Quantum energy of a crystal with the fluorite structure at T = 1/4

An infinite crystal has lattice vectors (0, 2, 2), (2, 0, 2) and (2, 2, 0), with A of mass 2 at (0, 0, 0) and B of mass 1 at (1, 1, 1), (3, 3, 3). Each pair along a unit vector n has energy ½κ(n·(u − u′))² in its displacements, with κ = 2 at distance √3 and κ = 1 at distance 2. With ħ and Boltzmann's constant 1, bound W, the excess of the quantum over the classical mean energy per mode.

Bounds are rounded outwards (lower ones down, upper ones up), and the gaps between them come from the printed numbers.

W is the mean of g = T(y coth y − 1), y = 2√x, over the eigenvalues x = ω² of D, the matrix of force constants with each row divided by the mass of its site. As a sum of 2Tx/(x + ν²) over Matsubara frequencies ν, g(x) has derivatives of alternating sign. Since (a − b)² ≤ 2a² + 2b² for each spring, x is at most twice the highest ω² of one atom with the rest clamped, so x ≤ 28/3.

Site A has eight springs of 2 to mass 1, so its own block of D has eigenvalues 8/3, 8/3, 8/3 and it adds to tr D² 3×(8/3)² + 8×2 = 112/3.
Each of the two sites B has four springs of 2 to mass 2 and six springs of 1 to mass 1, so its own block of D has eigenvalues 14/3, 14/3, 14/3 and it adds to tr D² 3×(14/3)² + 4×2 + 6×1 = 238/3.

For k = 0, 1, …, the moments mₖ = ⟨xᵏ⟩ begin 1, 4, 196/9, 3608/27, 211276/243, 4270936/729, 88388440/2187, 620145328/2187. The means of (28/3 − x)xᵏ begin 16/3, 140/9, 1880/27, 91796/243, 548264/243, 10399256/729.

A Gauss, Radau or Lobatto rule replaces the spectrum by a few weighted nodes with the same moments up to order K, fixing none, one or both ends of x's range as nodes. The others are the roots of a polynomial that is orthogonal under the weight which vanishes at those ends. The rule integrates a Hermite interpolant of g, whose remainder has one sign, so rules with a node at 0 give lower bounds and the others upper bounds.
K = 1: Lobatto gives (4/7) g(0) + (3/7) g(28/3), so W ≥ 0.547.
   Gauss gives g(4), so W ≤ 0.751.
K = 2: Radau gives (13/49) g(0) + (36/49) g(49/9), so W ≥ 0.673.
   Radau gives (64/77) g(35/12) + (13/77) g(28/3) ≈ 0.5035 + 0.2157, so W ≤ 0.720.
K = 3: Lobatto gives (131/658) g(0) + 0.7155 g(94/21) + (61/714) g(28/3) ≈ 0 + 0.578 + 0.109, so W ≥ 0.687.
   Gauss, from the roots of 117x² − 942x + 1220, gives 0.5053 g(1.622) + 0.4947 g(6.429) ≈ 0.199 + 0.504, so W ≤ 0.703.
K = 4: Radau, from the roots of 8235x² − 77589x + 147319, gives 0.11066 g(0) + 0.490365 g(2.6364) + 0.398971 g(6.7854) ≈ 0 + 0.2767 + 0.4199, so W ≥ 0.6966.
   Radau, from the roots of 17685x² − 127338x + 140515, gives 0.43655 g(1.3606) + 0.53035 g(5.8398) + 0.033097 g(28/3) ≈ 0.1503 + 0.5083 + 0.0423, so W ≤ 0.7009.
K = 5: Lobatto, from the roots of 3793905x² − 32453100x + 53132579, gives 0.086138 g(0) + 0.44706 g(2.206) + 0.44988 g(6.348) + 0.016925 g(28/3) ≈ 0 + 0.2220 + 0.4543 + 0.0216, so W ≥ 0.6979.
   Gauss, from the roots of 440181x³ − 5370264x² + 17720807x − 12752036, gives 0.3201 g(0.9953) + 0.38219 g(4.0919) + 0.2977 g(7.113) ≈ 0.0857 + 0.2912 + 0.3226, so W ≤ 0.6995.

Gaps are relative to the last row's midpoint, W ≈ 0.699, and some odd K are skipped.
K | W ≥ | W ≤ | gap/W
6 | 0.69889 | 0.69932 | 0.062%
7 | 0.69903 | 0.69919 | 0.023%
8 | 0.699113 | 0.699162 | 0.0070%
10 | 0.6991351 | 0.6991406 | 0.00079%
12 | 0.69913743 | 0.69913808 | 9.3×10⁻⁵%
These rules and 12 exact moments took 1 s. The Wigner–Kirkwood series begins with about 1.33333 − 1.93580 + 4.52502 − 11.7767 ≈ −7.854, with growing terms. Over a range of T, K = 8 gives:
T | W ≥ | W ≤
1 | 0.306890 | 0.306891
1/2 | 0.511086 | 0.511087
1/4 | 0.699113 | 0.699162
1/8 | 0.81632 | 0.81721
1/16 | 0.8773 | 0.8795

Taking diagonal elements on A alone, with moments 1, 8/3, 112/9, 2000/27, 13024/27, 794128/243, …, bounds its kinetic energy per coordinate: 0.37945702 ≤ ⟨p²/2m⟩ ≤ 0.37945737, where classically it is 1/8.